Ten strictly correlated electrons in a Gaussian dot with a dome-shaped core

In the continuous plane, ten electrons have a density ρ that is the sum of a part ∝ (1 − r²/4)² for r < 2, holding 0.5, and a part ∝ exp(−r²/25), holding 9.5. Pairs at distance d repel with w = 1/d. V is the least mean repulsion of any plan, a joint distribution of the 10 positions with density ρ.

Bounds on V are rounded outwards (lower ones down, upper ones up), and percentages come from the printed numbers unless stated otherwise.

A first bound uses only ∫r²ρ = 0.5·1 + 9.5·25 = 238. As Σ_{i<j} d² = 10Σ|r_i|² − |Σr_i|², the mean d² of the 45 pairs is at most (2/9)·238 ≈ 52.9, and since w is falling and convex in d², V is at least 45 times w at that d²: V ≥ 6.18.

Upper bounds. The mean number N(r) within r is 1, 2, … at r = 1.28, 2.07, 2.76, 3.39, 4.01, 4.65, 5.37, 6.24, 7.50. Cut ρ into 2000 thin annuli of equal weight, deal them into 200 equally likely configurations, optimize each one's angles and rotate it at random. Placing electrons at N(r) = t, 1 + t, 2 + t, … for 0 < t < 1 gives V ≤ 8.3554, the zigzag t, 2 − t, 2 + t, 4 − t, 4 + t, … gives 8.3165, and annealing the deal gives 8.3080 (6 s).

Lower bounds. Suppose w ≥ g = u(r) + u(r′) + Σ_{l≤L} K_l(r, r′) cos lθ at all radii and mutual angles θ, where each kernel K_l is positive semidefinite. Summed over all pairs and self-pairs, its term is a sum of squared multipole moments, which average at least those of ρ (zero for l > 0). So V ≥ 9∫ρu + ½∬ρρK₀ − ½Σ∫ρK_l(r, r). A semidefinite program finds g in 18 radial splines, and interval arithmetic checks it everywhere, lowering it slightly where needed. Gaps to the best plan are relative to its repulsion:
L | unknowns | V ≥ | gap | time | g at r = r′ = 4
0 | 171 | 6.2581 | 25% | 4 s | 0.125
1 | 342 | 7.7264 | 7.0% | 5 s | 0.175 + 0.070 cos θ
2 | 513 | 8.1498 | 1.9% | 6 s | 0.203 + 0.108 cos θ + 0.030 cos 2θ
3 | 684 | 8.2769 | 0.37% | 6 s | 0.220 + 0.134 cos θ + 0.048 cos 2θ + 0.014 cos 3θ
4 | 855 | 8.3014 | 0.079% | 7 s | 0.229 + 0.148 cos θ + 0.059 cos 2θ + 0.021 cos 3θ + 0.005 cos 4θ
6 | 1197 | 8.3024 | 0.067% | 16 s | 0.231 + 0.150 cos θ + 0.062 cos 2θ + 0.023 cos 3θ + 0.006 cos 4θ + 0.001 cos 5θ
Terms of g under 0.0005 in size are left out.

So 8.3024 ≤ V ≤ 8.3080. What follows is uncertified. In the best plan, multipole fluctuations account for 3% of the unrounded gap (l = 0), 22% (l = 1), 9% (l = 2), 10% (l = 3) and 4% (l = 4). The rest is any other l, w − g on the plan's pairs, and discretization.

The bound's derivative approximates the Kantorovich potential v = δV/δρ; a trap −v would balance the repulsion. The last three columns are averages over the best plan, for an electron at r and for the count within r:
r | N(r) | ρ | v − v(9.8) | r² × outward force | distance to nearest neighbour | count's variance
0.52 | 0.20 | 0.22 | 1.77 | 0.03 | 2.5 | 0.16
0.95 | 0.60 | 0.19 | 1.71 | 0.16 | 2.5 | 0.24
1.7 | 1.53 | 0.12 | 1.55 | 0.72 | 2.5 | 0.25
2.5 | 2.60 | 0.094 | 1.34 | 1.65 | 2.8 | 0.29
3.1 | 3.53 | 0.082 | 1.19 | 2.53 | 3.1 | 0.25
3.7 | 4.51 | 0.070 | 1.03 | 3.63 | 3.2 | 0.74
4.3 | 5.47 | 0.058 | 0.875 | 4.54 | 3.5 | 0.44
5 | 6.51 | 0.044 | 0.711 | 5.51 | 3.8 | 0.40
5.7 | 7.41 | 0.033 | 0.563 | 6.33 | 4.2 | 0.63
6.7 | 8.42 | 0.020 | 0.382 | 7.47 | 4.5 | 0.24
8.3 | 9.40 | 0.0077 | 0.157 | 8.35 | 5.6 | 0.24
9.8 | 9.80 | 0.0026 | 0 | 8.76 | 6.6 | 0.16

How closely the rounded series for g follow w at r = r′ = 4 (rounded and not yet lowered, they can slightly exceed it):
θ | w | L = 1 | L = 2 | L = 4 | L = 6
15° | 0.958 | 0.243 | 0.333 | 0.440 | 0.449
30° | 0.483 | 0.236 | 0.312 | 0.384 | 0.388
45° | 0.327 | 0.224 | 0.279 | 0.314 | 0.314
60° | 0.250 | 0.210 | 0.242 | 0.250 | 0.250
75° | 0.205 | 0.193 | 0.205 | 0.204 | 0.204
90° | 0.177 | 0.175 | 0.173 | 0.175 | 0.175
105° | 0.158 | 0.157 | 0.149 | 0.157 | 0.157
120° | 0.144 | 0.140 | 0.134 | 0.144 | 0.145
150° | 0.129 | 0.114 | 0.124 | 0.128 | 0.130
180° | 0.125 | 0.105 | 0.125 | 0.124 | 0.125

Each program's dual is a relaxed pair distribution. In any plan 10 + 2⟨Σ_{i<j} cos lθ⟩ is a mean square, but these distributions need to keep it nonnegative only for l ≤ L:
l | L = 1 | L = 2 | L = 4 | L = 6 | plan
1 | 0.2 | 0.2 | 0.3 | 0.3 | 0.2
2 | −72 | 1.7 | 0.5 | 0.4 | 0.2
3 | 34 | −60 | 4 | 3 | 1.7
4 | 80 | 43 | 6 | 6 | 6
5 | −24 | 12 | −8 | 1.3 | 2.1
6 | −41 | 55 | 50 | 39 | 33

Some of the plan's configurations, as radii and angles from the outermost, with their repulsion before rounding:
7.7 at 0°, 7.0 at 136°, 6.1 at 280°, 6.0 at 211°, 3.5 at 95°, 3.5 at 36°, 2.9 at 327°, 2.6 at 166°, 2.3 at 248°, 0.37 at 56°: repulsion 8.31
8.4 at 0°, 6.8 at 145°, 5.9 at 279°, 5.4 at 215°, 3.8 at 38°, 3.8 at 97°, 3.1 at 330°, 2.4 at 166°, 1.9 at 254°, 0.65 at 53°: repulsion 8.34
9.1 at 0°, 6.6 at 156°, 5.6 at 284°, 5.0 at 222°, 4.2 at 45°, 3.9 at 104°, 3.2 at 340°, 2.2 at 170°, 1.7 at 264°, 0.86 at 56°: repulsion 8.33
8.2 at 0°, 7.4 at 170°, 5.0 at 294°, 4.9 at 234°, 4.5 at 55°, 4.3 at 114°, 2.8 at 352°, 2.5 at 177°, 1.4 at 268°, 1.0 at 80°: repulsion 8.35
13 at 0°, 6.1 at 170°, 5.3 at 292°, 4.9 at 54°, 4.4 at 231°, 4.0 at 113°, 3.5 at 352°, 1.9 at 176°, 1.5 at 282°, 1.2 at 59°: repulsion 8.14